Density-matrix bounds for singlet AsO⁻ as its bond stretches, (12e, 8o)

The bond length is set to r = 1.4, 1.7, 2, 2.5, 2.9, 3.4 and 4.3 Å. At each point H is the Coulomb Hamiltonian of 12 electrons in the 8 natural orbitals of a ¹A₁ CASSCF/cc-pVDZ solution, with 15 inner orbitals (8 a₁, 1 a₂, 3 b₁, 3 b₂) kept full. This finite model is defined by its integrals in double precision, and its lower bounds say nothing about the continuum.

Orbitals at 1.7 Å (C2v labels; main atomic weights):
1 (b₂): π; O 2p 57%, As 4p 42%
2 (a₁): mainly s (σ); O 2s 82%, As 4s 15%
3 (b₂): π*; As 4p 57%, O 2p 41%
4 (a₁): σ on As; As 4s 76%, O 2s 9%
5 (a₁): σ; O 2p 69%, As 4p 28%
6 (b₁): π; O 2p 66%, As 4p 33%
7 (b₁): π*; As 4p 64%, O 2p 33%
8 (a₁): σ*; As 4p 53%, O 2p 21%, non-valence 10%

E(r) is H's lowest singlet eigenvalue, in millihartree (mEh) from −2308.937 hartree. The correlation energy will mean its depth below the restricted Hartree–Fock solution of H that is reached from Φ, the closed-shell determinant of these orbitals with most weight in that state. How do the lower bounds hold up along this path, and do MP2 or coupled cluster fall below them?

Energy bounds are rounded outwards (lower ones down, upper ones up), and MP2, CCSD and CCSD(T) energies towards E. The bounds' gaps, and the percentages that follow, come from the printed numbers.

⟨H⟩ is linear in the one- and two-electron density matrices (the moments), so its minimum under conditions that every state obeys is a lower bound, here certified in interval arithmetic. The minimizing moments are called the optimum. With annihilators a, occupations n = a†a and their total N, ⟨B†B⟩ ≥ 0 for any linear combination B of monomials aa (D), a†a† (Q) or a†a (G). For aaa (T1) or a†aa (T2), the three-electron terms cancel in ⟨B†B + BB†⟩ ≥ 0. The moments are spin-invariant, and obey the sum rules ⟨X(N − 12)⟩ = ⟨XS_z⟩ = 0 for X = 1 or a†a.

Full CI gives the trial state Ψ (¹A₁), which is numerically exact, so the gaps below are the lower bounds' own slack.
r | natural occupations | weight of Φ | correlation energy | E ≤
1.4 Å | 2.00 2.00 2.00 2.00 1.98 1.95 0.05 0.02 | 0.96 | 63.7 | 30.324
1.7 Å | 2.00 2.00 2.00 2.00 1.96 1.89 0.11 0.04 | 0.92 | 93.3 | −94.138
2 Å | 2.00 2.00 2.00 1.98 1.93 1.78 0.24 0.08 | 0.85 | 132 | −78.860
2.5 Å | 2.00 2.00 1.99 1.95 1.81 1.47 0.58 0.19 | 0.64 | 164 | −24.19
2.9 Å | 2.00 2.00 1.99 1.98 1.62 1.24 0.79 0.39 | 0.48 | 197 | 1.33
3.4 Å | 2.00 2.00 2.00 2.00 1.34 1.08 0.92 0.66 | 0.32 | 193 | 14.30
4.3 Å | 2.00 2.00 2.00 2.00 1.10 1.01 0.99 0.90 | 0.22 | 190 | 20.02

Lower bounds, with each gap as a share of the correlation energy:
r | DQ | DQG | DQG+T1 | DQG+T1+T2
1.4 Å | −102.7 (209%) | 28.11 (3.5%) | 28.573 (2.7%) | 30.233 (0.14%)
1.7 Å | −314 (236%) | −99.01 (5.2%) | −98.22 (4.4%) | −94.517 (0.41%)
2 Å | −415 (255%) | −88.17 (7.1%) | −86.93 (6.1%) | −80.131 (0.96%)
2.5 Å | −528 (307%) | −39.76 (9.5%) | −38.19 (8.5%) | −28.88 (2.9%)
2.9 Å | −613 (312%) | −16.50 (9.1%) | −14.99 (8.3%) | −6.86 (4.2%)
3.4 Å | −681 (360%) | −1.84 (8.4%) | −0.70 (7.8%) | 3.07 (5.8%)
4.3 Å | −745 (403%) | 3.50 (8.7%) | 3.71 (8.6%) | 4.08 (8.4%)
mean seconds | 0.08 | 0.2 | 0.3 | 2.0

Next is the DQG optimum, uncertified. An eigenvalue is the least value of a condition's mean square over B with coefficients of norm 1 (– if above −10⁻⁵). At 2.5 Å, 2.9 Å, 3.4 Å and 4.3 Å another singlet is so close that the optimum may resemble a mixture of states.
r | DQG gap | largest difference from Ψ's occupations | T1 eigenvalue | T2 eigenvalue | gap closed by T1
1.4 Å | 2.214 | 0.0042 | −0.0011 | −0.0020 | 21%
1.7 Å | 4.872 | 0.013 | −0.0029 | −0.0064 | 16%
2 Å | 9.31 | 0.029 | −0.0088 | −0.021 | 13%
2.5 Å | 15.57 | 0.17 | −0.017 | −0.038 | 10%
2.9 Å | 17.83 | 0.35 | −0.039 | −0.072 | 8.5%
3.4 Å | 16.14 | 0.32 | −0.073 | −0.12 | 7.1%
4.3 Å | 16.52 | 0.15 | −0.052 | −0.082 | 1.3%

At 1.7 Å, Ψ has the leading weights |22222200⟩ 0.923, |22222020⟩ 0.041, |22221111⟩ 0.020 (digits are occupations of that point's natural orbitals, in order). The DQG optimum violates T2, for example on orbitals 5 [σ], 7 [π*] and 8 [σ*]. Take B₁ = a†₇↓a₈↑a₅↓ and B₂ = a†₇↑a₈↑a₅↑ (braces are anticommutators).
rounded mean of | Ψ | DQG
{B₁†, B₁} = n₅↓(1−n₇↓)n₈↑ + (1−n₅↓)n₇↓(1−n₈↑) = n₇↓ − n₅↓n₇↓ + n₅↓n₈↑ − n₇↓n₈↑ | 0.0082 | 0.0063
{B₂†, B₂} = n₅↑(1−n₇↑)n₈↑ + (1−n₅↑)n₇↑(1−n₈↑) | 0.0025 | 0.0007
{B₁†, B₂} = −[n₈↑ + (1−n₈↑)]a†₅↓a†₇↑a₇↓a₅↑ = −a†₅↓a†₇↑a₇↓a₅↑ | −0.0026 | −0.0036
In the last column the cross term's size exceeds the Cauchy–Schwarz limit √(0.0063×0.0007) = 0.0021. For B = B₁ + 2B₂, ⟨B†B + BB†⟩ = 0.0063 + 4×0.0007 − 4×0.0036 = −0.0053, against 0.0078 in Ψ. Alone, this 2×2 block gives E ≥ −98.98, closing 0.6% of the gap.

That optimum also violates T1, for example on orbitals 4 [σ on As], 5 [σ], 6 [π], 7 [π*] and 8 [σ*]. Take B₁ = a₇↓a₇↑a₅↑, B₂ = a₈↑a₇↑a₆↓ and B₃ = a₈↑a₅↑a₄↓.
rounded mean of | Ψ | DQG
{B₁†, B₁} = n₅↑n₇↑n₇↓ + (1−n₅↑)(1−n₇↑)(1−n₇↓) = 1 − n₅↑ − n₇↑ − n₇↓ + n₅↑n₇↑ + n₅↑n₇↓ + n₇↑n₇↓ | 0.05251 | 0.06024
{B₂†, B₂} = n₆↓n₇↑n₈↑ + (1−n₆↓)(1−n₇↑)(1−n₈↑) | 0.00698 | 0.00679
{B₃†, B₃} = n₄↓n₅↑n₈↑ + (1−n₄↓)(1−n₅↑)(1−n₈↑) | 0.00153 | 0.00070
{B₁†, B₂} = [n₇↑ + (1−n₇↑)]a†₅↑a†₇↓a₈↑a₆↓ = a†₅↑a†₇↓a₈↑a₆↓ | −0.01647 | −0.01865
{B₁†, B₃} = −[n₅↑ + (1−n₅↑)]a†₇↑a†₇↓a₈↑a₄↓ = −a†₇↑a†₇↓a₈↑a₄↓ | −0.00016 | 0.00042
{B₂†, B₃} = [n₈↑ + (1−n₈↑)]a†₆↓a†₇↑a₅↑a₄↓ = a†₆↓a†₇↑a₅↑a₄↓ | 0.00010 | −0.00132
For B = B₁ + 3B₂ + 3B₃, the last column gives ⟨B†B + BB†⟩ = 0.06024 + 9×0.00679 + 9×0.00070 − 6×0.01865 + 6×0.00042 − 18×0.00132 = −0.00549, against 0.03112 in Ψ. Alone, this 3×3 block gains next to nothing.

At 2.9 Å, where the DQG gap is largest in mEh, Ψ has the leading weights |22222200⟩ 0.476, |22222020⟩ 0.267, |22221111⟩ 0.107. The DQG optimum violates T2, for example on orbitals 5 [σ], 6 [π] and 8 [σ*]. Take B₁ = a†₆↑a₈↑a₅↑ and B₂ = a†₆↓a₈↓a₅↑.
rounded mean of | Ψ | DQG
{B₁†, B₁} = n₅↑(1−n₆↑)n₈↑ + (1−n₅↑)n₆↑(1−n₈↑) = n₆↑ − n₅↑n₆↑ + n₅↑n₈↑ − n₆↑n₈↑ | 0.070 | 0.011
{B₂†, B₂} = n₅↑(1−n₆↓)n₈↓ + (1−n₅↑)n₆↓(1−n₈↓) | 0.009 | −0.008
{B₁†, B₂} = −[n₅↑ + (1−n₅↑)]a†₆↓a†₈↑a₈↓a₆↑ = −a†₆↓a†₈↑a₈↓a₆↑ | 0.023 | −0.027
The last column's −0.008 for B₂ is already impossible, and the cross term makes it worse. For B = B₁ + B₂, ⟨B†B + BB†⟩ = 0.011 − 0.008 − 2×0.027 = −0.051, against 0.125 in Ψ. Alone, this 2×2 block gives E ≥ −16.22, closing 1.6% of the gap.

That optimum also violates T1, for example on orbitals 5 [σ], 6 [π] and 8 [σ*]. Take B₁ = a₈↑a₆↓a₅↑ and B₂ = a₈↓a₆↑a₅↑.
rounded mean of | Ψ | DQG
{B₁†, B₁} = n₅↑n₆↓n₈↑ + (1−n₅↑)(1−n₆↓)(1−n₈↑) = 1 − n₅↑ − n₆↓ − n₈↑ + n₅↑n₆↓ + n₅↑n₈↑ + n₆↓n₈↑ | 0.070 | 0.021
{B₂†, B₂} = n₅↑n₆↑n₈↓ + (1−n₅↑)(1−n₆↑)(1−n₈↓) | 0.009 | 0.003
{B₁†, B₂} = [n₅↑ + (1−n₅↑)]a†₆↓a†₈↑a₈↓a₆↑ = a†₆↓a†₈↑a₈↓a₆↑ | −0.023 | 0.027
In the last column the cross term's size exceeds the Cauchy–Schwarz limit √(0.021×0.003) = 0.008. For B = B₁ − B₂, ⟨B†B + BB†⟩ = 0.021 + 0.003 − 2×0.027 = −0.030, against 0.125 in Ψ. Alone, this 2×2 block gives E ≥ −16.46, closing 0.2% of the gap.

At 4.3 Å, Ψ has the leading weights |22221111⟩ 0.245, |22222200⟩ 0.217, |22222020⟩ 0.209. The DQG optimum violates T2, for example on orbitals 5 [σ], 6 [π], 7 [π*] and 8 [σ*]. Take B₁ = a†₇↓a₈↑a₆↑ and B₂ = a†₈↓a₈↑a₅↑.
rounded mean of | Ψ | DQG
{B₁†, B₁} = n₆↑(1−n₇↓)n₈↑ + (1−n₆↑)n₇↓(1−n₈↑) = n₇↓ − n₆↑n₇↓ + n₆↑n₈↑ − n₇↓n₈↑ | 0.376 | 0.379
{B₂†, B₂} = n₅↑n₈↑(1−n₈↓) + (1−n₅↑)(1−n₈↑)n₈↓ | 0.163 | 0.009
{B₁†, B₂} = −[n₈↑ + (1−n₈↑)]a†₆↑a†₈↓a₇↓a₅↑ = −a†₆↑a†₈↓a₇↓a₅↑ | −0.247 | −0.122
In the last column the cross term's size exceeds the Cauchy–Schwarz limit √(0.379×0.009) = 0.058. For B = B₁ + 3B₂, ⟨B†B + BB†⟩ = 0.379 + 9×0.009 − 6×0.122 = −0.272, against 0.361 in Ψ. Alone, this 2×2 block, the better of two tried, gives E ≥ 3.52, closing 0.1% of the gap.

MP2, CCSD (iterated from the CISD amplitudes) and CCSD(T) are floating-point values for the same H, on the restricted Hartree–Fock solution that Φ relaxes to. A value below a lower bound is marked with the first rung that shows it. A – means that the method was not run, the reference being too poor, or did not converge. Unmarked values lie above E.
r | HOMO–LUMO gap (hartree) | MP2 | CCSD | CCSD(T)
1.4 Å | 0.52 | 39.8 | 30.84 | 30.53
1.7 Å | 0.38 | −82.6 | −92.1 | −93.34
2 Å | 0.30 | −65.1 | −72.6 | −77.79
2.5 Å | 0.27 | 104.0 | −12.1 | −175.6 < DQG
2.9 Å | 0.23 | 166.8 | 15.5 | −94.9 < DQG
3.4 Å | 0.20 | 187.3 | – | –
4.3 Å | 0.17 | 190.7 | – | –
CCSD(T) is below this H's exact energy at 2.5 Å and 2.9 Å, at 2.5 Å by at least −28.88 − (−175.6) = 146.72 mEh (89% of the correlation energy).

One point's lower bound and another's upper bound enclose E(4.3 Å) − E(1.7 Å), which the trial energies put at 114.158.
conditions | at least | at most | width over that
DQG | 3.50 − (−94.138) = 97.638 | 20.02 − (−99.01) = 119.03 | 19%
DQG+T1 | 3.71 − (−94.138) = 97.848 | 20.02 − (−98.22) = 118.24 | 18%
DQG+T1+T2 | 4.08 − (−94.138) = 98.218 | 20.02 − (−94.517) = 114.537 | 14%
DQG proves that 1.7 Å is the lowest of these points in this orbital space, whereas DQ cannot rule out 1.4 Å, 2 Å, 2.5 Å, 2.9 Å, 3.4 Å or 4.3 Å.